Temple's inequality for a quartic single well

(a) A particle on the line has H = −d²/dx² + V with V = x⁴/2 + x³/2 − x (ħ²/2m = 1). E₀ is its lowest energy. Enclose E₀ from the mean and variance of H in simple states, with a proved bound on the next level.
(b) As in (a), with V = x⁴/2 + x³/2 − 2x.

Bounds are rounded outwards (lower ones down, upper ones up), ρ is rounded down, and energy variances are rounded up. Gaps and percentages come from the rounded numbers as printed.

(a) Let E₁ be the next level. The harmonic potential V₀ = x² − 2x/5 has levels eₙ = (2n + 1) − 1/25. Since
  V − V₀ + 3/4 = x⁴/2 + x³/2 − x² − 3x/5 + 3/4 = (1/2)(x² + x/2 − 6/5)² + 3x²/40 + 3/100 ≥ 0
min–max gives E₁ ≥ 74/25 − 3/4 = 221/100.

If E₁ ≥ ρ, then (H − E₀)(H − ρ) ≥ 0, so a state of mean energy η < ρ and variance σ² gives Temple's bounds η − σ²/(ρ − η) ≤ E₀ ≤ η. Take ρ = 11/5.

For ψ = φ = e^(−5x²/8), (H − 1)ψ = (x⁴/2 + x³/2 − 25x²/16 − x + 1/4)φ. Averaging over the normalized φ², x is Gaussian with mean 0 and variance 2/5, so ⟨x⟩ = 0, ⟨x²⟩ = 2/5, ⟨x³⟩ = 0, ⟨x⁴⟩ = 12/25, ⟨x⁵⟩ = 0, ⟨x⁶⟩ = 24/25, ⟨x⁷⟩ = 0 and ⟨x⁸⟩ = 336/125. Then
  (ψ, (H − 1)ψ) = ⟨x⁴/2 + x³/2 − 25x²/16 − x + 1/4⟩ = 6/25 − 5/8 + 1/4 = −27/200
  ‖(H − 1)ψ‖² = ⟨x⁸/4 + x⁷/2 − 21x⁶/16 − 41x⁵/16 + 433x⁴/256 + 27x³/8 + 7x²/32 − x/2 + 1/16⟩ = 84/125 − 63/50 + 1299/1600 + 7/80 + 1/16 = 2991/8000
so η = 1 − 27/200 = 173/200 and σ² = 2991/8000 − (27/200)² < 0.356. Thus E₀ ≥ 173/200 − 0.356/(11/5 − 173/200) = 359/600 > 0.598.

So 0.598 ≤ E₀ ≤ 0.865, a gap of 22% of the zero-point energy (1.22). Numerically (uncertified) E₀ ≈ 0.7974. On the same scale the lower bound misses it by 16%, and the upper by 5.5%. With the numerical E₁ ≈ 3.026 for ρ, this state would give about 0.7003 (uncertified).

(b) The harmonic potential V₀ = 36x²/25 − 144x/125 has levels eₙ = (6/5)(2n + 1) − 144/625. Since
  V − V₀ + 13/10 = x⁴/2 + x³/2 − 36x²/25 − 106x/125 + 13/10 = (1/2)(x² + x/2 − 8/5)² + (7/200)(x − 24/35)² + 31/8750 ≥ 0
min–max gives E₁ ≥ 2106/625 − 13/10 = 2587/1250.

Take ρ = 33/16.

For ψ = φ = e^(−3(x − 1/3)²/4), (H − 1)ψ = (x⁴/2 + x³/2 − 9x²/4 − x/2 + 1/4)φ. Averaging over the normalized φ², x is Gaussian with mean 1/3 and variance 1/3, so ⟨x⟩ = 1/3, ⟨x²⟩ = 4/9, ⟨x³⟩ = 10/27, ⟨x⁴⟩ = 46/81, ⟨x⁵⟩ = 166/243, ⟨x⁶⟩ = 856/729, ⟨x⁷⟩ = 3844/2187 and ⟨x⁸⟩ = 21820/6561. Then
  (ψ, (H − 1)ψ) = ⟨x⁴/2 + x³/2 − 9x²/4 − x/2 + 1/4⟩ = 23/81 + 5/27 − 1 − 1/6 + 1/4 = −145/324
  ‖(H − 1)ψ‖² = ⟨x⁸/4 + x⁷/2 − 2x⁶ − 11x⁵/4 + 77x⁴/16 + 5x³/2 − 7x²/8 − x/4 + 1/16⟩ = 5455/6561 + 1922/2187 − 1712/729 − 913/486 + 1771/648 + 25/27 − 7/18 − 1/12 + 1/16 = 76891/104976
so η = 1 − 145/324 = 179/324 and σ² = 76891/104976 − (145/324)² < 0.533. Thus E₀ ≥ 179/324 − 0.533/(33/16 − 179/324) > 0.19.

So 0.19 ≤ E₀ ≤ 0.56, a gap of 23% of the zero-point energy (1.60). Numerically (uncertified) E₀ ≈ 0.463. On the same scale the lower bound misses it by 17%, and the upper by 6.1%. With the numerical E₁ ≈ 3.154 for ρ, this state would give about 0.348 (uncertified).